Is the ground state in a magnetic field rotationally symmetric?

(a) A particle in the plane has H = −∇² − BL + B²r²/4 + v, with L its angular momentum, B = 2 and v = r⁴/4 + 4/r². Let E(m) be its lowest energy with L = m. Without a field the ground state has m = 0. Prove or refute that it still has.
(b) As in (a), with v = r⁴/2 + 4/r².
(c) As in (a), with v = r⁴ + 4/r².

Bounds are rounded outwards (lower ones down, upper ones up). Differences and percentages come from the rounded numbers as printed.

(a) For ψ = rᵐe^(imθ)f(r) with m ≥ 0, f is a radial function in 2m + 2 dimensions with V = v + B²r²/4 − mB, and E(−m) = E(m) + 2mB.

For m = 2, V = r⁴/4 + r² − 4 + 4/r². Take f = φ = r e^(−5r²/6), so that f′/φ = 1/r − 5r/3. Averaging over the normalized φ², ⟨rⁿ⁺²⟩/⟨rⁿ⟩ = 3(n + 8)/10, so ⟨1/r²⟩ = 5/9, ⟨r²⟩ = 12/5 and ⟨r⁴⟩ = 36/5. Then
  kinetic = ⟨25r²/9 − 10/3 + 1/r²⟩ = 20/3 − 10/3 + 5/9 = 35/9
  potential = ⟨r⁴/4 + r² − 4 + 4/r²⟩ = 9/5 + 12/5 − 4 + 20/9 = 109/45
and E(2) ≤ 35/9 + 109/45 = 284/45 < 6.32.

For m = 0, V = r⁴/4 + r² + 4/r². For real W(r), integrating ‖ψ′ + Wψ‖² by parts gives H = A†A + U, with A = d/dr + W and U = V + div W − W², where div W = W′ + W/r (it is enough to treat ψ that vanish near r = 0). As A†A ≥ 0, E(0) ≥ inf U, and a number lies under U if the difference can be written with no negative term. With W = br + a/r, U = r⁴/4 + (1 − b²)r² + 2b − 2ab + (4 − a²)/r², and inf U is largest near a = −2.00 and b = 1.43. For W = 3r/2 − 2/r,
  div W = 3 and W² = 9r²/4 − 6 + 4/r²
  U = r⁴/4 − 5r²/4 + 9
  U − 119/16 = r⁴/4 − 5r²/4 + 25/16 = (1/4)(r² − 5/2)² ≥ 0
so E(0) ≥ 119/16 > 7.43.

So the claim is false. Uncertified, the levels for m = 0 to 4 are 7.813, 6.509, 6.299, 6.733 and 7.553. The proved E(0) − E(2) ≥ 7.43 − 6.32 = 1.11 is 73% of the numerical difference.

(b) For m = 1, V = r⁴/2 + r² − 2 + 4/r². Take f = φ = r^(3/2) e^(−r²), so that f′/φ = 3/(2r) − 2r. Averaging over the normalized φ², ⟨rⁿ⁺²⟩/⟨rⁿ⟩ = (n + 7)/4, so ⟨1/r²⟩ = 4/5, ⟨r²⟩ = 7/4 and ⟨r⁴⟩ = 63/16. Then
  kinetic = ⟨4r² − 6 + 9/(4r²)⟩ = 7 − 6 + 9/5 = 14/5
  potential = ⟨r⁴/2 + r² − 2 + 4/r²⟩ = 63/32 + 7/4 − 2 + 16/5 = 787/160
and E(1) ≤ 14/5 + 787/160 = 247/32 < 7.72.

For m = 0, V = r⁴/2 + r² + 4/r². With W = br + a, U = r⁴/2 + (1 − b²)r² − 2abr + 2b − a² + a/r + 4/r², and inf U is largest near a = −3.30 and b = 3.16. For W = 13r/4 − 7/2,
  div W = 13/2 − 7/(2r) and W² = 169r²/16 − 91r/4 + 49/4
  U = r⁴/2 − 153r²/16 + 91r/4 − 23/4 − 7/(2r) + 4/r²
  r²(U − 83/10) = r⁶/2 − 153r⁴/16 + 91r³/4 − 281r²/20 − 7r/2 + 4 = (r − 2)²[r(r − 5/6)²(r/2 + 17/6) + (13/16)(r − 317/351)² + 1879/75816] + (121/80)(r − 10/11)² ≥ 0
so E(0) ≥ 83/10 = 8.3.

So the claim is false. Uncertified, the levels for m = 0 to 3 are 8.886, 7.702, 7.809 and 8.692. The proved E(0) − E(1) ≥ 8.3 − 7.72 = 0.58 is 49% of the numerical difference.

(c) For m = 1, V = r⁴ + r² − 2 + 4/r². Take f = φ = r^(3/2) e^(−5r²/4), so that f′/φ = 3/(2r) − 5r/2. Averaging over the normalized φ², ⟨rⁿ⁺²⟩/⟨rⁿ⟩ = (n + 7)/5, so ⟨1/r²⟩ = 1, ⟨r²⟩ = 7/5 and ⟨r⁴⟩ = 63/25. Then
  kinetic = ⟨25r²/4 − 15/2 + 9/(4r²)⟩ = 35/4 − 15/2 + 9/4 = 7/2
  potential = ⟨r⁴ + r² − 2 + 4/r²⟩ = 63/25 + 7/5 − 2 + 4 = 148/25
and E(1) ≤ 7/2 + 148/25 = 471/50 = 9.42.

For m = 0, V = r⁴ + r² + 4/r². With W = br + a, U = r⁴ + (1 − b²)r² − 2abr + 2b − a² + a/r + 4/r², and inf U is largest near a = −3.74 and b = 3.89. For W = 18r/5 − 17/5,
  div W = 36/5 − 17/(5r) and W² = 324r²/25 − 612r/25 + 289/25
  U = r⁴ − 299r²/25 + 612r/25 − 109/25 − 17/(5r) + 4/r²
  r²(U − 39/4) = r⁶ − 299r⁴/25 + 612r³/25 − 1411r²/100 − 17r/5 + 4 = (r − 1)²[(r − 3/2)²(r² + 328r/75 + 44/25) + 47r³/75 + 3r²/20] + (1/100)(r − 2)² ≥ 0
so E(0) ≥ 39/4 = 9.75.

So the claim is false. Uncertified, the levels for m = 0 to 3 are 10.391, 9.370, 9.904 and 11.387. The proved E(0) − E(1) ≥ 9.75 − 9.42 = 0.33 is 32% of the numerical difference.